Weighted Anderson clusters for the spin-½ Heisenberg Lieb ladder

Each cell n ∈ ℤ has spins aₙ, bₙ, cₙ, dₙ and fₙ of length ½ (ħ = 1), and

H = Σₙ [aₙ·dₙ + dₙ·aₙ₊₁ + cₙ·fₙ + fₙ·cₙ₊₁ + 2 (aₙ·bₙ + bₙ·cₙ)].

Bound the ground-state energy per cell, e, by sharing each coupling among its copies in a finite cluster, equally and then optimally.

Gaps and percentage ranges come from the printed, rounded bounds, and the ranges are rounded outwards (lower ends down, upper ends up).

If the translates of K add up to H, then e is at least K's lowest level. All bounds are verified and rounded outwards. On the consecutive sites d₁, f₁, a₂, b₂, c₂, d₂, f₂ (written d₁…f₂), equal shares give

K = a₂·d₂ + d₁·a₂ + c₂·f₂ + f₁·c₂ + 2 (a₂·b₂ + b₂·c₂).

The sectors of K begin at −3 for total spin ½ (14 multiplets), −3.263 for 3/2 (14), −1.5 for 5/2 (6) and 2 for 7/2 (1). The lowest is a root of 4λ⁴ + 8λ³ − 19λ² − 7λ + 4. So e ≥ −3.263.

On b₁…f₂, equal shares give

K = a₂·d₂ + d₁·a₂ + (1/2) (c₁·f₁ + c₂·f₂) + f₁·c₂ + 2 a₂·b₂ + b₁·c₁ + b₂·c₂.

The sectors of K begin at −3.396 for total spin ½ (42 multiplets), −3.5133 for 3/2 (48), −2.457 for 5/2 (27), −0.967 for 7/2 (8) and 2 for 9/2 (1). So e ≥ −3.514.

The lowest multiplet has ⟨c₁·f₁⟩ = −0.14 and ⟨c₂·f₂⟩ = −0.29; ⟨b₁·c₁⟩ = −0.72 and ⟨b₂·c₂⟩ = −0.27. To first order, moving part of a positive coupling to a copy with a higher mean raises the level, though the joint optimum need not follow this for every copy. Optimizing and rounding gives

K = a₂·d₂ + d₁·a₂ + 0.08 c₁·f₁ + 0.92 c₂·f₂ + f₁·c₂ + 2 a₂·b₂ + 0.04 b₁·c₁ + 1.96 b₂·c₂.

The sectors of K begin at −3.238 for total spin ½, −3.2604 for 3/2, −3.189 for 5/2, −1.459 for 7/2 and 2 for 9/2. So e ≥ −3.261.

Matrix-product states of bond dimension χ give e ≤ −2.844 (χ = 2), −3.168 (χ = 4), −3.188 (χ = 8) and −3.190 (χ = 16 to 48). For 12 of the 32 clusters tried, picked by their results, the table has the lower bound with equal shares, that level's total spin, and the bound with optimized shares. A gap is the distance to −3.190 as a fraction of |e| ≈ 3.190.

cluster | spins | states | equal shares | total spin | gap | optimized | gap | time
d₁…f₂ | 7 | 128 | −3.263 | 3/2 | 2.3% | −3.263 | 2.3% | 0.01 s
a₁…c₂ | 8 | 256 | −3.652 | 0 | 14% | −3.652 | 14% | 0.01 s
b₁…d₂ | 8 | 256 | −3.531 | 1 | 11% | −3.451 | 8.2% | 0.03 s
c₁…f₂ | 8 | 256 | −3.372 | 1 | 5.7% | −3.263 | 2.3% | 0.03 s
d₁…a₃ | 8 | 256 | −3.372 | 1 | 5.7% | −3.263 | 2.3% | 0.03 s
f₁…b₃ | 8 | 256 | −3.531 | 1 | 11% | −3.451 | 8.2% | 0.03 s
b₁…f₂ | 9 | 512 | −3.514 | 3/2 | 10% | −3.261 | 2.2% | 0.03 s
a₁…f₂ | 10 | 1024 | −3.382 | 1 | 6.0% | −3.258 | 2.1% | 0.05 s
d₁…d₃ | 11 | 2048 | −3.321 | 3/2 | 4.1% | −3.248 | 1.8% | 0.1 s
d₁…f₃ | 12 | 4096 | −3.230 | 2 | 1.3% | −3.223 | 1.0% | 0.2 s
c₁…f₃ | 13 | 8192 | −3.308 | 3/2 | 3.7% | −3.223 | 1.0% | 0.5 s
b₁…f₃ | 14 | 16384 | −3.377 | 2 | 5.9% | −3.221 | 0.97% | 2 s

So −3.221 ≤ e ≤ −3.190. The lower bound comes from the row b₁…f₃, by a separate certificate that is not printed. The cluster a₁…c₂, which cuts d₀·a₁, f₀·c₁ on the left and a₂·d₂, c₂·f₂ on the right, leaves an optimized gap of 0.462, which is 6.3 times the 0.073 of c₁…f₂, which cuts a₁·d₁, f₀·c₁, b₁·c₁ on the left and d₂·a₃, f₂·c₃ on the right. On d₁…d₃ optimizing gains 0.073. With the rest kept equal, reweighting aₙ·dₙ, dₙ·aₙ₊₁ and fₙ·cₙ₊₁ alone recovers 15% of the unrounded gain; aₙ·bₙ and bₙ·cₙ alone, 51% (separate gains need not add up).

On b₁…f₃, the rounded shares below, listed from left to right, prove e ≥ −3.222. This cluster's −3.221 in the table above uses the shares before rounding. At the optimum, some state of the lowest level gives all copies of a term one mean. The means are uncertified.

term | copies' means at equal shares | new shares | common mean at the optimum | trial state
aₙ·dₙ | −0.30, −0.35 | 0.57, 0.43 | −0.355 | −0.341
dₙ·aₙ₊₁ | −0.35, −0.30 | 0.45, 0.55 | −0.355 | −0.341
cₙ·fₙ | −0.17, −0.26, −0.36 | 0.03, 0.56, 0.41 | −0.349 | −0.341
fₙ·cₙ₊₁ | −0.51, −0.46 | 0.47, 0.53 | −0.356 | −0.341
aₙ·bₙ | −0.52, −0.52 | 1.03, 0.97 | −0.451 | −0.457
bₙ·cₙ | −0.72, −0.35, −0.35 | 0.01, 1.04, 0.95 | −0.453 | −0.457

The classical energy is −2, so fluctuations deepen it by 59.5 to 61.1%. Linear spin-wave theory gives −3.1082, above [−3.221, −3.190].

With coupling J on aₙ·bₙ and bₙ·cₙ, the cluster b₁…f₂ has these rounded best shares. The upper bounds use χ ≤ 16.

J | equal-share bound | shares of cₙ·fₙ | bₙ·cₙ | e ≥ | e ≤
0.5 | −2.183 | 0.25, 0.75 | 0, 0.5 | −2.149 | −1.976
1 | −2.552 | 0.2, 0.8 | 0, 1 | −2.455 | −2.328
3 | −4.600 | 0, 1 | 0, 3 | −4.182 | −4.128
4 | −5.731 | 0, 1 | 0, 4 | −5.139 | −5.093